Free energy of a lattice gas with plaquette interactions

Each site of the infinite square lattice is empty (0) or occupied (1). Every 2×2 block has Boltzmann weight 1 with no particle, one particle, just an adjacent pair, three particles or four particles; 2 with just a diagonal pair. Bound κ = lim Z^(1/N), where Z sums these weights on a rectangle of N sites with free boundaries. The free energy per site is −kT ln κ.

Bounds are rounded outwards (lower ones down, upper ones up), and the gaps between them come from the printed numbers.

Let λₙ and μₙ be the growth factors of Z per row on an open strip and on a cylinder, with rows of n sites. Building Z column by column instead uses a matrix S that is symmetric, because the weights are mirror symmetric. Rayleigh's principle for S, with half of a strip as trial vector, gives κ^(n−m) ≥ λₙ/λₘ for odd m < n, and tr Sⁿ gives κⁿ ≤ μₙ for even n (Calkin–Wilf).

Each growth factor is the top eigenvalue of a transfer matrix T. Rows equivalent under spatial symmetry or exchanging 0 with 1 form one class. Entry (i, j) sums the weights of all rows of class j that can follow one of class i.

Strip of 1, on 0 alone: λ₁ = 2.
Strip of 2, on 00, 01: T = [2 2; 2 3], so λ₂ = (5 + √17)/2 ≈ 4.5616.
Cylinder of 2, joined both ways round, on 00, 01: T = [2 2; 2 5], so μ₂ = 6.
Strip of 3, on 000, 001, 010: T = [2 4 2; 2 5 3; 2 6 5] has the characteristic factor x³ − 12x² + 15x − 2, so λ₃ ≈ 10.603.
Cylinder of 3, on 000, 001: T = [2 6; 2 11], so μ₃ = (13 + √129)/2 ≈ 12.179.
Strip of 4, on 0000, 0001, 0010, 0011, 0101, 0110: T = [2 4 4 2 2 2; 2 5 5 2 3 3; 2 5 8 3 5 3; 2 4 6 3 3 2; 2 6 10 3 9 4; 2 6 6 2 4 5] maps (11, 14, 19, 14, 26, 18) to (270, 347, 470, 348, 644, 442), so 270/11 ≤ λ₄ ≤ 348/14. Numerically, λ₄ ≈ 24.730.
Cylinder of 4, on 0000, 0001, 0011, 0101: T = [2 8 4 2; 2 13 6 5; 2 12 7 4; 2 20 8 17] maps (14, 25, 23, 53) to (426, 756, 701, 1613), so 756/25 ≤ μ₄ ≤ 701/23. Numerically, μ₄ ≈ 30.367.
Strip of 5, on 00000, 00001, 00010, 00011, 00100, 00101, 00110, 01001, 01010, 01110: T = [2 4 4 4 2 4 4 4 2 2; 2 5 5 4 2 5 5 6 3 3; 2 5 7 5 3 8 6 8 5 3; 2 4 5 5 3 6 5 5 3 2; 2 4 6 6 5 10 6 6 5 2; 2 5 8 6 5 14 7 9 9 3; 2 5 6 5 3 7 7 8 4 3; 2 6 8 5 3 9 8 14 6 4; 2 6 10 6 5 18 8 12 17 5; 2 6 6 4 2 6 6 8 5 5] maps (11, 14, 19, 14, 19, 26, 18, 24, 36, 18) to (628, 807, 1094, 810, 1099, 1507, 1031, 1387, 2077, 1040), so 628/11 ≤ λ₅ ≤ 1507/26. Numerically, λ₅ ≈ 57.720.
Cylinder of 6, on 000000, 000001, 000011, 000101, 000111, 001001, 001011, 010101: T = [2 12 12 12 6 6 12 2; 2 17 16 23 8 11 22 5; 2 16 17 20 8 11 22 4; 2 23 20 50 11 17 38 17; 2 16 16 22 9 10 20 5; 2 22 22 34 10 27 44 8; 2 22 22 38 10 22 44 10; 2 30 24 102 15 24 60 65] maps (3, 5, 5, 10, 5, 9, 9, 22) to (482, 848, 796, 1645, 811, 1431, 1470, 3557), so 1431/9 ≤ μ₆ ≤ 848/5. Numerically, μ₆ ≈ 162.95.

Each eigenvalue lies between a Rayleigh quotient and the largest ratio (Tv)ᵢ/vᵢ of a positive vector (Collatz–Wielandt), and what follows uses those enclosures unrounded, or the exact values. The table skips some odd n, takes the best m, and gives the least gap so far in ln κ over the estimated entropy, Δ ≈ 0.58 per site.
n | m | κ ≥ | κ ≤ | gap/Δ | time
2 | 1 | 2.2807 | 2.4495 | 12% | <0.01 s
3 | 1 | 2.3025 | – | 11% | <0.01 s
4 | 3 | 2.3323 | 2.3475 | 1.1% | <0.01 s
5 | 3 | 2.3331 | – | 1.1% | <0.01 s
6 | 5 | 2.3344 | 2.3371 | 0.20% | <0.01 s
8 | 7 | 2.33454 | 2.33517 | 0.047% | <0.01 s
10 | 9 | 2.33455 | 2.33472 | 0.013% | <0.01 s
12 | 11 | 2.334560 | 2.334605 | 0.0033% | 0.03 s
14 | 13 | 2.334560 | 2.334574 | 0.0010% | 0.1 s
16 | 15 | 2.3345602 | 2.3345643 | 0.00030% | 0.5 s

Parity matters here: μ₃^(1/3) = 2.301 is below κ.

Altogether 0.8478235 ≤ ln κ ≤ 0.8478253. With all weights raised to the powers 1 ∓ 0.005, μ₁₆ gives κ ≤ 2.3314511 and κ ≤ 2.3377041. As ln κ is convex in that power, chords to κ ≥ 2.3345602 bound its slope, the mean log weight per site: 0.2665 ≤ ⟨ln w⟩ ≤ 0.2692. So the entropy has 0.5786 ≤ ln κ − ⟨ln w⟩ ≤ 0.5814.